Gap between bands −2 and −1 in the continuum model of graphene twisted by 1.25°, with a sublattice mass

Write wave vectors in the basis of two unit moiré reciprocal vectors, the second 60° anticlockwise of the first, so that G has integer entries and K = (1/3, 1/3). In one valley and in meV, layer 1 has 375 σ·p + 30 σz with p = k + G + K, and layer 2 has 375 σ·p − 30 σz with p = k + G − K. Tunnelling from 2 to 1 is T = Σ (70 + 100 σ·n) exp(iq·r), over q = (−1/3, −1/3), (2/3, −1/3), (−1/3, 2/3), where n is q's direction turned anticlockwise by 90°. Number the bands in order as …, −1, 1, …, continuing from the bare cones. Bound Δ = min E₋₁(k) − max E₋₂(k).

Bounds, including those on ‖W‖ and |k| below, are rounded outwards (lower ones down, upper ones up). Percentages and bounds on Δ come from the printed numbers.

T is 70 times one sum of three phases on its diagonal, and 100 times two others off it, and the three sums' squared sizes add up to 9. So W, which is all of H but the kinetic term, has ‖W‖ ≤ 3√(70² + 100²) + 30 ≤ 397.

H has no lowest level, so a truncated matrix A gives no bound by itself. In the window |E| < 180, and for |k| ≤ 0.578, an omitted wave keeps a margin d = 375(|G ± K| − 0.578) − 397 − 180. If every d is positive, the omitted block of H − E has an inverse between ±1/d, even while W is being switched on. So by the Schur complement, with N states kept, bands −2 and −1 lie between levels N/2 − 1 and N/2 of A − R and the same levels of A + R, where R = Σ W|p⟩⟨p|W/d over the omitted states. A bound counts only if it falls inside the window. Where a coarse search puts the edges:

states | least d | E₋₂ at (1/6, 0), in A | certified | E₋₁ at Γ, in A | certified
24 | 375(√(7/3) − 0.578) − 577 ≈ −221 | −79.32 | no bound | −36.86 | no bound
48 | 375(√(13/3) − 0.578) − 577 ≈ −13 | −78.15 | no bound | −36.03 | no bound
108 | 375(√(25/3) − 0.578) − 577 ≈ 289 | −78.058 | [−78.061, −78.055] | −36.028 | [−36.032, −36.025]

In A, E₋₂ is too low with 24 or 48 states, and E₋₁ is too low with 24 states. Threefold rotations leave 1/3 of the zone, a polygon with corners Γ = (0, 0), M′ = (1/2, −1/2), M = (0, 1/2), K′ = (2/3, −1/3) and K = (1/3, 1/3).

k | bare cones | E₋₂ | E₋₁
Γ | −217, −217 | [−81.2, −81.1] | [−36.1, −36.0]
M′ | −108, −108 | [−139.6, −139.4] | [−13.7, −13.6]
K | −217, 0 | [−147.0, −146.7] | [−7.2, −7.1]
K′ | −217, 0 | [−147.0, −146.7] | [−7.2, −7.1]

A is affine in k. On a triangle, the top Ritz value of A + R in the centre's states up to band −2 is convex, and so greatest at a corner. Six triangles give E₋₂ ≤ −43.2:

corners | top Ritz value there
Γ, M, (1/6, 1/6) | −46.7, −133.1, −101.1
Γ, (1/3, −1/6), K | −43.2, −69.0, −126.5
Γ, M′, (1/3, −1/6) | −46.7, −133.1, −101.1
(1/6, 1/6), M, K | −102.8, −132.7, −138.8
(1/3, −1/6), M′, K′ | −102.8, −132.7, −138.8
(1/3, −1/6), K′, K | −87.1, −130.5, −107.0

For E₋₁, add to A − R a large multiple of the projector on the centre's states up to band −2. By its rank, the least eigenvalue is still at most the level that bounds E₋₁. That is concave, and so least at a corner. Six triangles give E₋₁ ≥ −59.7:

corners | least eigenvalue there
Γ, M, (1/6, 1/6) | −59.7, −27.4, −18.8
Γ, (1/3, −1/6), K | −54.4, −45.9, −41.3
Γ, M′, (1/3, −1/6) | −59.7, −27.4, −18.8
(1/6, 1/6), M, K | −21.0, −21.5, −15.3
(1/3, −1/6), M′, K′ | −21.0, −21.5, −15.3
(1/3, −1/6), K′, K | −28.0, −26.9, −50.9

Conversely, E₋₂ ≥ −75.541 at about (0.102, 0), found by the bisection below, and E₋₁ ≤ −36.025 at Γ, so Δ ≤ 39.516. The slack is the distance to that, as a share of its size. Now bisect the worst cell repeatedly, each half keeping its parent's bound if that is better.

triangles | max E₋₂ ≤ | min E₋₁ ≥ | Δ ≥ | slack | time
6 + 6 | −43.2 | −59.7 | −16.5 | 142% | 0.2 s
24 + 24 | −73.8 | −40.6 | 33.2 | 16% | 1.0 s
100 + 100 | −75.526 | −36.032 | 39.494 | 0.056% | 4.7 s

So 39.494 ≤ Δ ≤ 39.516 meV. Discarding the cells whose bounds rule them out puts the maximum within 0.055 of (0.102, 0) and the minimum within 0.0091 of Γ, up to symmetry, so the gap is indirect.